A rational local energy for a sextic potential in three dimensions

A particle in three dimensions has H = −∇² + V with V = 9r⁶ − 9r⁴ − r²/2 (ħ²/2m = 1). E₀ is its lowest energy. Bound E₀ by Barta's inequality, with a polynomial factor in the positive function, and by a trial state.

Bounds are rounded outwards (lower ones down, upper ones up). Gaps and percentages come from the rounded numbers as printed.

The ground state has no node, so work among radial states. Here ∇²ψ = ψ″ + 2ψ′/r, with weight r².

If ψ > 0 and U = Hψ/ψ, the energy of any gψ is ∫ψ²(g′² + Ug²) with the same weight, so E₀ ≥ inf U.

Take ψ = φ = e^(−r²). Then
  ψ′/φ = −2r
  ∇²ψ/φ = 4r² − 6
  U = 9r⁶ − 9r⁴ − 9r²/2 + 6
  U − 7/6 = 9r⁶ − 9r⁴ − 9r²/2 + 29/6 = 9r²(r² − 5/6)² + 6(r² − 43/48)² + 7/384 ≥ 0
so E₀ ≥ 7/6 > 1.16.

Take ψ = (1 + r²)φ with φ = e^(−3r²/2). Then
  ψ′/φ = −3r³ − r
  ∇²ψ/φ = 9r⁴ − 12r² − 3
  U = (9r⁸ − 37r⁴/2 + 23r²/2 + 3)/(1 + r²)
  (r² + 1)(U − 2) = 9r⁸ − 37r⁴/2 + 19r²/2 + 1 = r²(r² − 5/6)²(9r² + 15) + (1/4)(r² − 2)² + r²/12 ≥ 0
so E₀ ≥ 2.

Take ψ = (1 + 5r²/3 + 7r⁴/3)φ with φ = e^(−5r²/2). Then
  ψ′/φ = −35r⁵/3 + r³ − 5r/3
  ∇²ψ/φ = 175r⁶/3 − 260r⁴/3 + 40r²/3 − 5
  U = (21r¹⁰ − 6r⁸ − 131r⁶/2 + 461r⁴/6 − 83r²/6 + 5)/(1 + 5r²/3 + 7r⁴/3)
  (7r⁴ + 5r² + 3)(U − 13/4) = 63r¹⁰ − 18r⁸ − 393r⁶/2 + 831r⁴/4 − 231r²/4 + 21/4 = (r² − 1)²[(1701/16)(r² − 2/9)² + 63r⁶ + 27r⁴/16] + 15r⁶/4 ≥ 0
so E₀ ≥ 13/4 = 3.25.

Upper bound. The mean energy of any trial state is at least E₀. The state ψ = e^(−ar²/2) has ⟨rⁿ⁺²⟩/⟨rⁿ⟩ = (n + 3)/(2a), and kinetic energy 3a/2. So ⟨H⟩ = 3a/2 + 945/(8a³) − 135/(4a²) − 3/(4a), which has a minimum near a = 3.10, and a = 3 gives E₀ ≤ 9/2 + 35/8 − 15/4 − 1/4 = 39/8 < 4.88.

A more flexible state does better. Take ψ = (1 + 2r²)φ with φ = e^(−9r²/4), so that ψ′/φ = −9r³ − r/2. Averaging over the normalized φ², ⟨rⁿ⁺²⟩/⟨rⁿ⟩ = (n + 3)/9, so ⟨r²⟩ = 1/3, ⟨r⁴⟩ = 5/27, ⟨r⁶⟩ = 35/243 and ⟨r¹⁰⟩ = 385/2187. Then
  norm = ⟨4r⁴ + 4r² + 1⟩ = 20/27 + 4/3 + 1 = 83/27
  kinetic = ⟨81r⁶ + 9r⁴ + r²/4⟩ = 35/3 + 5/3 + 1/12 = 161/12
  potential = ⟨36r¹⁰ − 29r⁶ − 11r⁴ − r²/2⟩ = 1540/243 − 1015/243 − 55/27 − 1/6 = −7/162
and E₀ ≤ (161/12 − 7/162)/(83/27) = 4333/996 < 4.36.

So 3.25 ≤ E₀ ≤ 4.36, a gap of 19% of the zero-point energy (5.83). Numerically (uncertified) E₀ ≈ 4.160. On the same scale the lower bounds 1.16, 2.00 and 3.25 miss it by 51%, 37% and 16%, and the upper bounds 4.88 and 4.36 by 12% and 3.4%.